Choosing moments to bound the energy of a seven-site cluster with 14 bonds in the Hubbard model

The seven sites have one orbital each, and the 14 bonds are 1–2–3–4–5, 1–3, 1–4, 1–5, 1–7, 2–4, 2–5, 2–6, 2–7, 3–5 and 3–6. The Hamiltonian is H = −t Σ hᵢⱼ + U Σ nᵢ↑nᵢ↓, where hᵢⱼ = Σσ (c†ᵢσ cⱼσ + h.c.) hops along a bond. Here t = 1 and U = 4, so energies are in units of t.

E₀ is the lowest energy of this finite lattice model with seven electrons. Which of nine families of constraints raise a lower bound on it most cheaply?

Bounds are rounded outwards (lower ones down, upper ones up), and in the table of candidates, shares between 1.5% and 2% are rounded down. Unless stated otherwise, gaps and percentages come from the printed numbers.

The one-electron levels are −4.388, −0.618, −0.486, 1 (twice), 1.618 and 1.874, so seven free electrons leave an open shell, with one in the two orbitals at 1, at a total of −9.98. With the interaction, the best determinant found gives E₀ ≤ −4.162, and a Lanczos vector of spin 1/2 over 1225 determinants gives E₀ ≤ −4.839. Their difference, 0.677, serves as the correlation energy.

A ground state chosen with total Sᶻ = ½ makes the matrix ⟨A†B⟩ positive semidefinite for A, B in any list of operators, and has ⟨A†(Σnᵢ − 7)⟩ = ⟨A†(Sᶻ − ½)⟩ = 0, so the least ⟨H⟩ under these conditions is a lower bound. The first list has 1, cᵢσ, nᵢ, nᵢ↑nᵢ↓, cᵢ↑cᵢ↓, the spins Sᵢ and their adjoints. Averaging over the four permutations of the sites that preserve H leaves 133 unknown moments, and the bound is −9.629. No state has the optimal moments found. They make site 2 empty, single and double with probabilities p₀ = 0.000, p₁ = 1.000 and p₂ = 0.000, for which Cauchy–Schwarz limits √(⟨h₁₂⟩² + ⟨h₂₃⟩² + ⟨h₂₄⟩² + ⟨h₂₅⟩² + ⟨h₂₆⟩² + ⟨h₂₇⟩²) to √(8p₁)(√p₀ + √p₂) = 0.00, yet they have √(0.516² + 0.516² + 0.135² + 0.135² + 1.129² + 1.129²) = 1.77.

At site 4 the equations of motion are
  [c₄↑, H] = −c₁↑ − c₂↑ − c₃↑ − c₅↑ + 4n₄↓c₄↑,
  [n₄↓c₄↑, H] = 4n₄↓c₄↑ − (n₄↓c₁↑ − S⁻₄c₁↓ + c†₁↓c₄↑c₄↓) − (n₄↓c₂↑ − S⁻₄c₂↓ + c†₂↓c₄↑c₄↓) − (n₄↓c₃↑ − S⁻₄c₃↓ + c†₃↓c₄↑c₄↓) − (n₄↓c₅↑ − S⁻₄c₅↓ + c†₅↓c₄↑c₄↓).
They suggest some of these nine candidates, each taken together with adjoints, spin-rotated images and i ↔ j:
- Hubbard operators: nᵢ↓cᵢ↑ on the 7 sites
- hops: Σσ c†ᵢσ cⱼσ on the 14 bonds
- singlet pairs: cᵢ↑cⱼ↓ − cᵢ↓cⱼ↑ on the 14 bonds
- spin-dressed electrons: Sᶻᵢcⱼ↑ + S⁻ᵢcⱼ↓ on the 14 bonds
- charge-dressed electrons: nᵢcⱼ↑ on the 14 bonds
- assisted hops: Σσ (nᵢ,−σ − ½)c†ᵢσ cⱼσ on the 14 bonds
- distant spin dressings: Sᶻᵢcₖ↑ + S⁻ᵢcₖ↓ on the 7 pairs i, k two bonds apart
- three-site density matrices: ρ ⪰ 0 on the 25 connected triples
- stationarity conditions: ⟨[H, A†B]⟩ = 0, true of any eigenstate, for A and B of the form cᵢ↑ or nᵢ↓cᵢ↑

Each round tries every candidate left. The table gives the share of the remaining gap that it closes, and in brackets the moments that it adds. Of those that close at least 2% and a third of the round's largest share, the best per added moment is kept. A row ends when its family is kept. We stop after six rounds. Figures for sets whose bounds aren't printed use unrounded values.

candidate | round 1 | round 2 | round 3 | round 4 | round 5 | round 6
Hubbard operators | 76% (54)
hops | 46% (167) | 0% (143) | 3% (92) | 1% (77) | 3% (49) | 2% (30)
singlet pairs | 53% (73) | 2% (61) | 0% (61) | 0% (61) | 0% (42) | 1.5% (19)
spin-dressed electrons | <0.1% (371) | 71% (403)
charge-dressed electrons | 59% (322) | 16% (330) | 25% (495) | 15% (585)
assisted hops | 52% (435) | 16% (394) | 0.2% (346) | 0.2% (323) | 0.1% (253) | 1% (112)
distant spin dressings | 0% (118) | 8% (143) | 29% (311)
three-site density matrices | 70% (1524) | 49% (1470) | 24% (1189) | 10% (1126) | 13% (929)
stationarity conditions | 0% (62) | 0.1% (47) | 1.6% (47) | 1% (47) | 1% (43) | 4% (10)

round | added | moments | largest block | seconds for the kept set | E₀ ≥ | gap/correlation energy
1 | Hubbard operators | 187 | 11 | 0.08 | −6.007 | 173%
2 | spin-dressed electrons | 590 | 20 | 0.5 | −5.176 | 50%
3 | distant spin dressings | 901 | 25 | 0.9 | −5.079 | 35%
4 | charge-dressed electrons | 1486 | 36 | 4.1 | −5.044 | 30%
5 | three-site density matrices | 2415 | 36 | 13 | −5.018 | 26%
6 | stationarity conditions | 2425 | 36 | 9.5 | −5.011 | 25%

The spin-dressed electrons work together with the Hubbard operators: they raise the bound by under 0.001 in round 1, but by 0.831 in round 2. Once the Hubbard operators are in, the gain from three-site density matrices falls from 3.375 to 0.572. Leaving one family out of the final set multiplies its gap by 4.5 (Hubbard operators), 2.6 (spin-dressed electrons), 1.16 (distant spin dressings), 1.21 (charge-dressed electrons), 1.18 (three-site density matrices) and 1.04 (stationarity conditions).

Here are some uncertified moments of the optima found, beside the symmetry-averaged trial state's. Spin correlations are left out where the energy needn't fix them yet.

moment | round 1 | round 2 | round 6 | trial state
⟨n₁⟩ | 0.981 | 0.986 | 0.992 | 1.028
⟨n₂⟩ | 0.951 | 0.973 | 0.998 | 1.030
⟨n₄⟩ | 1.010 | 0.988 | 0.960 | 0.900
⟨n₆⟩ | 1.034 | 1.039 | 1.049 | 1.057
⟨n₁↑n₁↓⟩ | 0.074 | 0.106 | 0.109 | 0.121
⟨n₂↑n₂↓⟩ | 0.076 | 0.116 | 0.123 | 0.134
⟨n₄↑n₄↓⟩ | 0.063 | 0.080 | 0.078 | 0.068
⟨n₆↑n₆↓⟩ | 0.103 | 0.125 | 0.133 | 0.144
⟨h₁₂⟩ | 0.413 | 0.346 | 0.314 | 0.219
⟨h₁₃⟩ | 0.382 | 0.362 | 0.322 | 0.423
⟨h₁₄⟩ | 0.518 | 0.472 | 0.470 | 0.336
⟨h₁₇⟩ | 0.930 | 0.994 | 1.002 | 1.078
⟨h₂₄⟩ | 0.372 | 0.324 | 0.275 | 0.330
⟨S₁·S₂⟩ | – | 0.043 | 0.071 | 0.110
⟨S₁·S₃⟩ | – | 0.036 | 0.050 | 0.052
⟨S₁·S₄⟩ | – | −0.132 | −0.071 | 0.003
⟨S₁·S₇⟩ | – | −0.297 | −0.312 | −0.359

The mean occupations per one-electron orbital, each rounded on its own, are:

level | round 1 | round 2 | round 6 | trial state
−4.388 | 1.978 | 1.913 | 1.912 | 1.904
−0.618 | 1.606 | 1.674 | 1.685 | 1.698
−0.486 | 1.558 | 1.616 | 1.609 | 1.629
1.000 | 0.699 | 0.699 | 0.654 | 0.629
1.618 | 0.276 | 0.228 | 0.257 | 0.275
1.874 | 0.184 | 0.170 | 0.230 | 0.237

With the multipliers checked in interval arithmetic, the families kept give −5.011 ≤ E₀ ≤ −4.839. For other values of U, here is the bracket with the first list and Hubbard operators, and the share of it that one more family closes.

U | −8 | −2 | 1 | 2 | 8 | 16
E₀ ≤ | −29.494 | −14.033 | −8.309 | −6.894 | −2.871 | −1.571
E₀ ≥ | −30.626 | −14.371 | −8.456 | −7.417 | −4.398 | −2.809
hops | 0% | 0% | 0% | 0% | 0% | 0%
singlet pairs | 0% | 0% | 0% | 2% | 4% | 7%
spin-dressed electrons | 19% | 36% | 68% | 72% | 80% | 90%
charge-dressed electrons | 36% | 49% | 34% | 24% | 15% | 14%
assisted hops | 4% | 0.3% | <0.1% | 7% | 33% | 56%
distant spin dressings | 1% | 2% | 3% | 7% | 5% | 3%
three-site density matrices | 56% | 48% | 35% | 47% | 58% | 68%
stationarity conditions | 6% | 3% | 0.4% | 0.4% | 0.1% | 0.1%